Weighted clusters for the spin-1/2 Heisenberg model on a six-coordinated tetragonal net, J = (1, 0.2)

Spins 1/2 sit on an infinite six-coordinated tetragonal net. Its 3D cell has four sites (A1 to A4), and A2(−1,1,1) is A2 shifted by (−1,1,1) cells. Each cell's twelve bonds form two symmetry classes:
class 1, J₁ = 1: A1–A2, A1–A2(−1,1,1), A1–A3, A1–A3(0,−1,0), A2–A4, A2–A4(0,−1,0), A3–A4, A3–A4(−1,1,1) (making sheets)
class 2, J₂ = 0.2: A1–A2(0,0,1), A1–A3(0,0,1), A2–A4(−1,0,0), A3–A4(−1,0,0) (making squares)
H = Σ J Sᵢ·Sⱼ counts each bond once, with ħ = 1. Bound the ground-state energy per site, e.

Bounds are rounded outwards (lower ones down, upper ones up). Unless stated otherwise, gaps and percentages come from the printed numbers.

Let c₁, c₂ be the means of ⟨S·S⟩ over each class. Then e = 2c₁ + 0.2 c₂. Adding angular momenta shows 4c₁ ≥ −3/2 on a four-arm star (A1, A2, A3, A3(0,−1,0), A2(−1,1,1)) and 4c₁ + 2c₂ ≥ −2 on a six-arm star (A1, A2, A3, A2(0,0,1), A3(0,−1,0), A3(0,0,1), A2(−1,1,1)). Multiplying by 0.4 and 0.1 and summing gives e ≥ −0.8000.

Any state bounds e from above. These repeat a unit along the given cell vectors, perhaps with commuting or disjoint gates on top, so that interval arithmetic can evaluate them on the infinite lattice.
optimized unit | repeated by | e ≤
four unentangled spins | (1,0,0) (0,1,0) (0,0,1) | −0.55 + 10⁻⁶
four spins with 12 commuting gates exp(−iθSᶻSᶻ), one a bond, in local axes | (1,0,0) (0,1,0) (0,0,1) | −0.6793
one 16-site cluster | (1,0,0) (1,−2,0) (1,−2,−2) | −0.6594
one 16-site cluster joined by three 4-site gates | (1,0,0) (1,−2,0) (1,−2,−2) | −0.6937

For Anderson's cluster bound, spread one cell's total couplings, 8 for c₁ and 0.8 for c₂, over the matching terms in a cluster, to make an operator W. Averaged over its symmetry copies, ⟨W⟩ = 4e in the ground state, so e ≥ λ/4 for its lowest eigenvalue λ. The weights can be tuned, and other terms added with weights that cancel over equivalent places, since neither changes that average. These are six of 50 clusters tried with tuned weights, each the best trade-off of bound and simplicity in its size range, except III, picked as a weaker contrast:
I, a class-1 bond with three of its ten neighbours: A1, A2, A3, A4(−1,0,0), A3(0,−1,0)
II, A1 with its six neighbours and one further site: A1, A2(0,0,1), A3(0,0,1), A4(−1,0,1), A3(0,−1,0), A2(−1,1,1), A2, A3
III, a class-2 square with four of its twelve neighbours: A1, A2(0,0,1), A4(−1,0,1), A3(0,0,1), A1(0,0,1), A3(0,−1,0), A4(0,0,1), A2(−1,1,1)
IV, A1 with its six neighbours and four further sites: A1, A2(0,0,1), A3(0,0,1), A4(−1,0,1), A2, A3, A4, A3(0,−1,0), A2(−1,1,1), A4(0,−1,0), A4(−1,1,1)
V, a class-1 square with eight of its 14 neighbours and one further site: A1, A2, A4, A3, A1(0,0,−1), A4(−1,0,0), A4(0,−1,0), A1(1,−1,−1), A3(1,−1,0), A3(0,−1,0), A3(1,−1,−1), A1(0,1,0), A4(−1,1,1)
VI, a class-1 square with ten of its 14 neighbours and two further sites: A1, A2, A4, A3, A1(0,0,−1), A4(−1,0,0), A1(0,1,0), A4(0,−1,0), A1(1,−1,−1), A4(−1,1,1), A2(0,1,1), A3(1,−1,0), A2(0,1,0), A3(0,−1,0), A2(−1,1,1), A3(1,−1,−1)

The table has certified lower bounds on e, with the number of free weights in brackets. The gap is from a row's best bound to the best trial state's energy, relative to that energy's magnitude, 0.6937.
cluster | sites | bonds by class | equal weights | tuned weights | added pair terms | added four-site terms | gap | seconds
I | 5 | 3+2 | −0.9210 | −0.9208 (3) | none free | −0.9208 (4) | 33% | <0.1
II | 8 | 6+4 | −0.8377 | −0.7817 (3) | −0.7815 (5) | −0.7815 (13) | 13% | 0.2
III | 8 | 8+4 | −1.0070 | none free | none free | none free | 45% | 0.1
IV | 11 | 12+4 | −0.8411 | −0.7740 (6) | −0.7649 (14) | −0.7642 (64) | 10% | 10
V | 13 | 12+6 | −0.8226 | −0.7674 (7) | −0.7506 (23) | not run | 8.2% | 3
VI | 16 | 16+8 | −0.8279 | −0.7572 (4) | −0.7450 (16) | not run | 7.4% | 30
On VI, tuned weights close 53% of the gap from −0.8279 and added pair terms 9.1%. The 5 sites of I beat the 8 of III by 0.0862.

Number the sites of VI from 1 to 16. Each row's terms share its weight evenly.
for | terms | equal weight | mean in a ground state of that W | tuned weight
c₁ | 1–2, 1–4, 2–3, 3–4 | 2 | −0.324 | 3.9
c₁ | 1–14, 1–15, 3–13, 3–16 | 2 | −0.356 | 1.4
c₁ | 2–8, 2–9, 4–7, 4–10 | 2 | −0.339 | 2.5
c₁ | 7–13, 8–14, 9–16, 10–15 | 2 | −0.548 | 0.2
c₂ | 2–5, 2–6, 4–5, 4–6 | 0.4 | −0.217 | 0.8
c₂ | 7–11, 8–12, 9–12, 10–11 | 0.4 | −0.228 | 0
Equal weights let c₁ be −0.548 on 7–13 but −0.324 on the equivalent 1–2. Tuning gives these two terms the weights 0.050 and 0.98, and both means become −0.356 in a mixture of the tuned W's lowest states. For total Sᶻ = 0, 1, 2, 3, 4, W's lowest levels are −3.0285, −3.0285, −3.0285, −2.9457, −2.8087, and no other sector goes below the least of them. With these rounded weights, interval Cholesky factorization proves W ≥ −3.0285, so e ≥ −0.7572.

That optimum still tells apart operators that the lattice makes equivalent. Added terms equalize the sets (a), (b) and (c) in turn, each the best of up to four tried, using three of the twelve further free weights.
set | added terms | mean just before its turn | weight
(a) | S·S on 2–7, 2–10, 4–8, 4–9 | −0.199 | 0.4
(a) | S·S on 7–15, 8–16, 9–14, 10–13 | −0.294 | −0.4
(b) | S·S on 1–11, 1–12, 3–11, 3–12 | −0.162 | 0.2
(b) | S·S on 5–13, 5–16, 6–14, 6–15 | −0.301 | −0.2
(c) | S·S on 1–13, 1–16, 3–14, 3–15 | −0.220 | 0.3
(c) | S·S on 7–16, 8–15, 9–13, 10–14 | −0.322 | −0.3
The six earlier weights are now 4, 1.6, 2.4, 0, 0.9, −0.1. With this rounding, W ≥ −2.9840, so e ≥ −0.7460, a gain of 0.0112. With unrounded weights, the three steps bring 37%, 29% and 34% of the gain. The table's −0.7450 comes from a separate certificate, with all 16 free weights tuned to seven decimals.

The best lower bound is the table's entry for VI with added pair terms, whose certificate isn't printed. So −0.7450 ≤ e ≤ −0.6937, which is 0.1437 to 0.1950 below the unentangled state's −0.55. Quantum Monte Carlo on 864 sites at temperature 1/40 gives an uncertified −0.7005 ± 0.0001, 87% of the way from the lower bound to the upper.
uncertified mean | optimum of cluster VI | best trial state | difference × coefficient in e
c₁ | −0.3496 | −0.3300 | 0.0392
c₂ | −0.2290 | −0.1691 | 0.0120
The last column adds up to 0.0512, which differs from cluster VI's gap of 0.0513 owing to rounding.

Retuning cluster V, without added terms, at other values of J₂ gives these bounds, beside its uncertified means:
J₂ | e ≥ | c₁ | c₂
−0.4 | −0.8187 | −0.36 | 0.22
−0.2 | −0.7750 | −0.37 | 0.21
0 | −0.7343 | −0.37 | 0.0001
0.4 | −0.8135 | −0.36 | −0.25
0.6 | −0.8677 | −0.35 | −0.29
1 | −0.9922 | −0.33 | −0.33
Used as a trial state at another J₂, the original ground state has energy e + (c₂)(J₂ − 0.2), which can't be below that row's bound. Since e ≤ −0.6937, J₂ = 1 gives c₂ ≥ (−0.9922 + 0.6937)/0.8 ≥ −0.374 and J₂ = 0 gives c₂ ≤ (−0.7343 + 0.6937)/(−0.2) ≤ 0.203.